Ising model on the rectangular lattice, with J₁, J₂, J₅, W and h

The infinite rectangular lattice consists of the integer points (x, y), with metric R² = x² + 2y². Each site has a spin σ = ±1, and H = Σ J σᵢσⱼ + Σ W σᵢσⱼσₖ − Σ h σᵢ, counting each pair once, with couplings labelled by symmetry class. W acts on every image of the right triangle (0,0), (1,0), (0,1) (4 per site).

class | R² | example | pairs per site
1 | 1 | (0,0) to (1,0) | 1
2 | 2 | (0,0) to (0,1) | 1
5 | 6 | (0,0) to (2,1) | 2

Bound the ground-state energy per site, E₀, for (J₁, J₂, J₅, W, h) = (10, −10, 8, 5, 18), (5, −2, 1, 1, 1), (3, 1, −1, 1, 2), (3, 1, 2, 1, 1) and (−5, 3, 2, −1, 1).

With spatial averages M = ⟨σ⟩, C = ⟨σᵢσⱼ⟩ and T = ⟨σᵢσⱼσₖ⟩, the energy per site is E = J₁C₁ + J₂C₂ + 2J₅C₅ + 4WT − hM. An inequality that holds in every state of a small cluster can be averaged over all the cluster's symmetry images. That makes it a linear constraint on these moments in any configuration, periodic or not. Below, a, b, c, … are the values on a cluster's sites, in order, and brackets give the classes of their pairs. Each step adds a constraint that the last optimum violates, and minimizes E again. The steps were picked from a wider search, with the final certificate known.

For (10, −10, 8, 5, 18), E = −18M + 10C₁ − 10C₂ + 16C₅ + 20T. Term by term, E ≥ −74 at the moments (M, C₁, C₂, C₅, T) = (1, −1, 1, −1, −1).
On the pair a (0,0), b (2,1) [in class 5], L₁ = ⟨(1−a)(1−b)⟩ = 1 − 2M + C₅ ≥ 0. It was −2 at the last optimum; now linear programming gives E ≥ −56 at (0, −1, 1, −1, −1).
On the right triangle a (0,0), b (1,0), c (0,1) [ac in class 2; abc in T], ⟨(1−a)(1−b)(1+c) + (1+a)(1−b)(1−c)⟩ = 2 − 2M − 2C₂ + 2T, so L₂ = 1 − M − C₂ + T ≥ 0. It was −1; now E ≥ −46 at (0, −1, 0, −1, −1).
On (0,0), (1,0), (0,1) [ab in class 1; abc in T], ⟨(1−a)(1−b)(1+c) + (1+a)(1+b)(1+c)⟩ = 2 + 2M + 2C₁ + 2T, so L₃ = 1 + M + C₁ + T ≥ 0. It was −1; now E ≥ −36 at (0, −1, 1, −1, 0).
On the parallelogram a (−1,0), b (0,0), c (0,1), d (1,1), add these lines, whose means follow the arrows:
  −(a + d) → −2M
  ab + cd → 2C₁
  −bc → −C₂
  ad → C₅
  abc + bcd → 2T
Over 2⁴ states the least sum is −2, so L₄ = 2 − 2M + 2C₁ − C₂ + C₅ + 2T ≥ 0. It was −2; now E ≥ −31 at (0, 1/2, 0, −1, −1).
On the sites of L₄, add:
  ad → C₅
  abc + bcd → 2T
Over 2⁴ states the least sum is −1, so L₅ = 1 + C₅ + 2T ≥ 0. It was −2; now E ≥ −26 at (0, 0, 1, −1, 0).
The certificate is E + 26 = 4L₁ + 5L₄ + 5L₅ + 5(1 − C₂) + 2(1 + C₅), in which no term is negative. From above, a search of periodic cells suggests σ = −1 only where x ≡ 0, 1 mod 4 (4-site cell). Per cell 2 of 4, 0 of 4 and 8 of 8 pairs are antiparallel, which matches the optimum, so E₀ = −26.
Relative to the ordering energy (a uniformly random configuration’s energy minus this one’s), 26, the gap went 185%, 115%, 77%, 38%, 19%, 0, and dropping one constraint reopens it to 12% (L₁), 38% (L₄) or 19% (L₅). As T = (1/2)L₅ − (1/2)(1 + C₅), any configuration within ε of E₀ has −(1/4)ε ≤ T ≤ (1/10)ε.

For (5, −2, 1, 1, 1), E = −M + 5C₁ − 2C₂ + 2C₅ + 4T. With L₁ to L₅, E ≥ −13/2 at (−1/2, −1, 1, −1, 1/2).
On the parallelogram a (0,1), b (0,0), c (−1,0), d (1,1) [bc, da in class 1; ab in 2; cd in 5], one of a = b, b ≠ c, c ≠ d, d ≠ a must fail. Their failure rates obey (1 − C₂)/2 + 2(1 + C₁)/2 + (1 + C₅)/2 ≥ 1, or L₆ = 2 + 2C₁ − C₂ + C₅ ≥ 0. It was −2; now E ≥ −16/3 at (−1/3, −1/3, 1, −1/3, −1/3).
The certificate is E + 16/3 = (4/3)L₃ + (7/6)L₄ + (1/6)L₅ + (2/3)L₆ + (1/6)(1 − C₂). Take σ = +1 only where x ≡ 0 mod 3 (3-site cell). Per cell 2 of 3, 0 of 3 and 4 of 6 pairs are antiparallel, which matches the optimum, so E₀ = −16/3.
Relative to the ordering energy, 16/3, the gap went 22%, 0, and dropping one constraint reopens it to 50% (L₃), 41% (L₄), 3.1% (L₅) or 22% (L₆). For general couplings the multipliers are (J₁ − 4J₅ + 4W − h)/3 on L₃, (J₁ − 4J₅ + 4W + 2h)/6 on L₄, (8J₅ + 4W − 2J₁ − h)/6 on L₅, (J₁ + 8J₅ − 8W − h)/6 on L₆ and (4W − 2J₁ − 6J₂ − 4J₅ − h)/6 on (1 − C₂). Varying h alone, the proof holds for −5/2 ≤ h ≤ 2. Above 2 the structure is beaten by σ = −1 only where x ≡ 0 mod 2 (2-site cell), with moments (0, −1, 1, 1, 0).

For (3, 1, −1, 1, 2), E = −2M + 3C₁ + C₂ − 2C₅ + 4T. With L₁ to L₆, E ≥ −19/2 at (1/2, −1/2, −1, 1, −1).
On (0,0), (1,0) [in class 1], L₇ = ⟨(1−a)(1−b)⟩ = 1 − 2M + C₁ ≥ 0. It was −1/2; now E ≥ −26/3 at (1/3, −1/3, −1, 1, −1).
On (0,0), (0,1) [in class 2], L₈ = ⟨(1−a)(1−b)⟩ = 1 − 2M + C₂ ≥ 0. It was −2/3; now E ≥ −8 at (1/3, −1/3, −1/3, 1, −1).
On the rectangle a (0,0), b (1,0), c (0,1), d (1,1), add:
  ab + cd → 2C₁
  abc + abd + acd + bcd → 4T
Over 2⁴ states the least sum is −2, so L₉ = 1 + C₁ + 2T ≥ 0. It was −4/3; now E ≥ −6 at (0, −1, −1, 1, 0).
On the parallelogram a (1,1), b (−1,0), c (0,0), d (0,1) [bc, da in 1; cd in 2; ab in 5], one of a = b, b ≠ c, c ≠ d, d ≠ a must fail. Their failure rates obey (1 − C₅)/2 + 2(1 + C₁)/2 + (1 + C₂)/2 ≥ 1, or L₁₀ = 2 + 2C₁ + C₂ − C₅ ≥ 0. It was −2; now E ≥ −16/3 at (1/3, −1/3, −1/3, 1, −1/3).
On the sites of L₄, add:
  −(a + d) − 2(b + c) → −6M
  2(ab + cd) → 4C₁
  2bc → 2C₂
  −2ad → −2C₅
  −(abc + bcd) → −2T
Over 2⁴ states the least sum is −4, so L₁₁ = 2 − 3M + 2C₁ + C₂ − C₅ − T ≥ 0. It was −2/3; now E ≥ −36/7 at (1/7, −1/7, −5/7, 1, −3/7).
On the sites of L₉, add:
  ac + bd → 2C₂
  abc + abd + acd + bcd → 4T
Over 2⁴ states the least sum is −2, so L₁₂ = 1 + C₂ + 2T ≥ 0. It was −4/7; now E ≥ −5 at (1/2, 0, 0, 1, −1/2).
The certificate is E + 5 = (1/4)L₈ + 2L₉ + (1/2)L₁₁ + (1/4)L₁₂ + (3/2)(1 − C₅). Take σ = −1 only where x + 2y ≡ 0 mod 4 (4-site cell). Per cell 2 of 4, 2 of 4 and 0 of 8 pairs are antiparallel, which matches the optimum, so E₀ = −5.
Relative to the ordering energy, 5, the gap went 90%, 73%, 60%, 20%, 6.7%, 2.9%, 0, and dropping one constraint reopens it to 28% (L₉), 6.7% (L₁₁) or 2.9% (L₁₂). Dropping just L₈ costs nothing. The simpler choice of σ = −1 only where x ≡ 0 mod 2 (2-site cell) has moments (0, −1, 1, 1, 0), so the certificate's nonzero terms are L₈ = 2 and L₁₂ = 2, and it lies (1/4)·2 + (1/4)·2 = 1 above the lower bound.

For (3, 1, 2, 1, 1), E = −M + 3C₁ + C₂ + 4C₅ + 4T. With L₁ to L₁₂, E ≥ −8 at (0, −1, −1, −1, 0).
The certificate is E + 8 = (1/2)L₁ + 2L₅ + 3(1 + C₁) + (1 + C₂) + (3/2)(1 + C₅). Take σ = −1 only where x + y ≡ 0 mod 2 (2-site cell). Per cell 2 of 2, 2 of 2 and 4 of 4 pairs are antiparallel, which matches the optimum, so E₀ = −8.
For general couplings the multipliers are h/2 on L₁, 2W on L₅, J₁ on (1 + C₁), J₂ on (1 + C₂) and (4J₅ − 4W − h)/2 on (1 + C₅). Varying h alone, the proof holds for 0 ≤ h ≤ 4.

For (−5, 3, 2, −1, 1), E = −M − 5C₁ + 3C₂ + 4C₅ − 4T. With L₁ to L₁₂, E ≥ −16 at (0, 1, −1, −1, 1).
On the sites of L₃, ⟨(1−a)(1+b)(1+c) + (1+a)(1−b)(1+c)⟩ = 2 + 2M − 2C₁ − 2T, so L₁₃ = 1 + M − C₁ − T ≥ 0. It was −1; now E ≥ −12 at (0, 1, −1, −1, 0).
The certificate is E + 12 = (5/2)L₁ + 4L₁₃ + (1 − C₁) + 3(1 + C₂) + (3/2)(1 + C₅). Take σ = −1 only where y ≡ 0 mod 2 (2-site cell). Per cell 0 of 2, 2 of 2 and 4 of 4 pairs are antiparallel, which matches the optimum, so E₀ = −12.
Relative to the ordering energy, 12, the gap went 33%, 0, and dropping one constraint reopens it to 33% (L₁₃). Dropping just L₁ costs nothing. The simpler choice of σ = +1 everywhere has moments (1, 1, 1, 1, 1), so the certificate's nonzero terms are 1 + C₂ = 2 and 1 + C₅ = 2, and it lies 3·2 + (3/2)·2 = 9 above the lower bound.

The searches whose results were kept took 0.6 s.